Ground state of 5 particles with the Coulomb repulsion 1/r in a 2D harmonic trap

5 identical classical particles move in 2 dimensions, each with the energy U = ρ²/2 at distance ρ from the centre. Each of the 10 pairs adds v = 1/r, with r the straight-line distance. Enclose the lowest energy E₀ over all configurations.

Bounds are rounded outwards (lower ones down, upper ones up). Gaps come from the printed bounds.

The tangent in r² at r = 1.71 gives v ≥ 0.87719 − 0.099996r² (rounded outwards). As Σ_pairs r² ≤ 5 Σρ², each particle is left with U − 0.49998ρ² ≥ 0, and E₀ ≥ 8.771. A regular 5-gon at ρ = 1.11 has the distances 1.305, 2.111. Unrounded, they give v = 0.766352, 0.473632, with U = 0.61605, so E₀ ≤ 9.28017.

The best of 600 numerical descents (5 mirror lines), with its particles grouped by ρ, and with distances and energies from the unrounded positions:
particles | ρ | azimuths φ (°) | nearest r | ΣU | Σv within
5 | 1.112 | 0 72 144 216 288 | 1.308 | 3.09338 | 6.18675
The total, verified and rounded up, gives E₀ ≤ 9.28013.

Let K(x, x′) = Σ_m K_m(ρ, ρ′) cos m(φ − φ′). If each K_m is a positive semidefinite form in a few functions of ρ, then Σ_ij K, with i = j included, is a sum of squares. Subtracting it and sharing the one-body terms among the pairs gives E₀ ≥ 10 min [v − 2K(x, x′) + W(x) + W(x′)] with W = [U − K(x, x)]/4. With functions adapted to the trial configuration above, a semidefinite program picks K at sampled positions, and the minimum is then bounded rigorously on small cells, and far out by the growth of U. Its dual, the relaxed optimum, is a pair distribution that no configuration need have. The table gives its (uncertified) particle count and mean ρ. Gaps are relative to 5a|v′(a)| = 3.82, with a = 1.31 the median nearest distance.
functions for m = 0, 1, … | relaxed optimum | lower bound | gap | seconds
2 1 | 5 at 1.08 | 8.771 | 13% | 4.1
3 1 1 1 | 5 at 1.04 | 9.119 | 4.2% | 4.8
4 2 2 1 1 1 | 5 at 1.11 | 9.27991 | 0.0058% | 5.8

A harmonic costs nothing on a thin ring where its own sum vanishes. On the trial's largest row, the unrounded angles give Σ_ij cos m(φ − φ′) = 0, 0, 0, 0, 25 for m = 1 to 5. Of the best kernel's gap of 0.00022 (with shares from unrounded values), 11% is the trial's Σ_ij K, led by m = 0 (11%). Passing from sampled positions to whole cells loses 68%, and the rest is pairs above the minimum.

In all, 9.27991 ≤ E₀ ≤ 9.28013, a gap of 0.0058% against the tangent's 13%.